Stretching zero-point energy of dichlorosilane

Consider the 4 bonds of dichlorosilane (SMILES Cl[SiH2]Cl), leaving out all other motion: 1 and 2 are Si–Cl (2.068 Å, a = 1.51 Å⁻¹); 3 and 4 are Si–H (1.481 Å, a = 1.48 Å⁻¹). With Δrᵢ a bond's extension and aᵢ its Morse parameter, let xᵢ = aᵢΔrᵢ ∈ ℝ, pᵢ = −i∂/∂xᵢ and yᵢ = 1 − exp(−xᵢ). Wilson's kinetic matrix and B3LYP/def2-SVP force constants, rounded and without couplings under 0.4%, give symmetric matrices g and f. In cm⁻¹, H = p·gp + y·fy, with

p·gp = 2.47(p₁² + p₂²) + 38(p₃² + p₄²) − 0.96p₁p₂ − 0.86(p₁p₃ + p₁p₄ + p₂p₃ + p₂p₄) − p₃p₄,
y·fy = 32700(y₁² + y₂²) + 34200(y₃² + y₄²) + 3300y₁y₂ + 840(y₁y₃ + y₁y₄ + y₂y₃ + y₂y₄) + 580y₃y₄.

Bound its lowest eigenvalue E. All claims are about this model, not about experiment.

Bounds, including any figure marked "at least", are rounded outwards (lower ones down, upper ones up); within lower bounds, ε and d·η/2 are rounded up, and the bonds' energies down, while the full N is shrunk slightly. The percentages below come from the printed numbers.

Uncoupled, each bond would be a Morse oscillator with energy √(gᵢᵢfᵢᵢ) − gᵢᵢ/4, in all 2·283.581 + 2·1130.500 = 2828.162. Since |2gᵢⱼpᵢpⱼ| ≤ ε(gᵢᵢpᵢ² + gⱼⱼpⱼ²) for ε = |gᵢⱼ|/√(gᵢᵢgⱼⱼ), and likewise for f, paying for the cross terms leaves the shares (0.715, 0.715, 0.896, 0.896) of the gᵢᵢ and (0.923, 0.923, 0.965, 0.965) of the fᵢᵢ. So E ≥ 2·230.43 + 2·1051.52 = 2563.9, and with one quantum in bond 1 the next level is at least 3022.12.

Completing a square with any vector field F(x) gives p·gp ≥ div F − F·g⁻¹F. Take F = N(y − η) for a matrix N with diagonal d, so that div F = Σdᵢ(1 − yᵢ), and put η = f⁻¹d/2. What remains is a quadratic form, and

E ≥ tr N − d·η/2 whenever f − Nᵀg⁻¹N ⪰ 0.

For N = diag(240.5, 240.5, 1114.4, 1114.4) that matrix has the pivots 8220, 6950, 827, 1.74, and E ≥ 2709.8 − 18.67. The choice N = √(gf) makes the matrix vanish. Its trace is half the sum of the harmonic frequencies 520.3, 605.3, 2273.9, 2285.2, which before their rounding is at least 2842.331. It has d = (281.39, 281.39, 1139.78, 1139.78) and η = (0.00369, 0.00369, 0.0164, 0.0164), whose unrounded values give d·η/2 ≤ 19.770. A rounded version that passes the test exactly is N = [281.38, −21.27, −10.02, −10.02; −21.27, 281.38, −10.02, −10.02; 0.7, 0.7, 1139.77, −2.82; 0.7, 0.7, −2.82, 1139.77], which gives 2822.530.

From above, take the product of exp(−bᵢ(1 − mᵢ)xᵢ + bᵢyᵢ), with b = (115.1, 115.1, 30, 30) and means ⟨y⟩ = m = (0.00373, 0.00373, 0.0164, 0.0164). Its energy is 1404.54 (kinetic) + 1404.35 (variances) + 19.71 (m·fm). Ritz's method multiplies it by polynomials in y. Each distance below is to the best opposite bound, 2822.57232 or 2822.57288, relative to the anharmonic correction 19.770.

method | bound | distance | time
N diagonal | ≥ 2691.13 | 665% | 20 ms
N full (16 entries) | ≥ 2822.561 | 0.060% | 7 ms
degree 0 (1 function) | ≤ 2828.6 | 30% | 30 ms
degree 2 (15 functions) | ≤ 2822.664 | 0.46% | 30 ms
degree 4 (70 functions) | ≤ 2822.5743 | 0.010% | 30 ms
degree 6 (210 functions) | ≤ 2822.57288 | 0.0028% | 50 ms

Temple's inequality, with the variance 0.1092 at degree 6 and the next level's bound 3022.12, gives E ≥ 2822.57232. That beats the full N. So 2822.57232 ≤ E ≤ 2822.57288 for dichlorosilane, and the uncoupled value is too high by at least 5.5.

Forcing some entries of N to zero, and maximizing its trace again, shows what the 3 kinds of pair with the largest |NᵢⱼNⱼᵢ| are worth; the loss is the fall in the lower bound. Couplings are relative to the geometric mean of the diagonal, and the correlation of the y's is the Ritz state's.

pairs | bonds | in g | in f | correlation | loss
(1,2) | Si–Cl, Si–Cl | −0.194 | 0.050 | −0.124 | 42
(3,4) | Si–H, Si–H | −0.013 | 0.008 | −0.011 | 5.4
(1,3) (1,4) (2,3) (2,4) | Si–Cl, Si–H | −0.044 | 0.013 | −0.023 | 42

For other masses, recalculate the full N, and the Ritz value at degree 6 with b and m adapted to the new g. A deuteron on bond 3 makes g₃₃ = 19.69 and 2507.133 ≤ E ≤ 2507.146.

Gaps and ratios use the printed bounds unless stated. Intermediate decimals and uncertified values are each rounded from full precision. The final lower bound is from Temple's inequality. The rounded N that is printed proves less.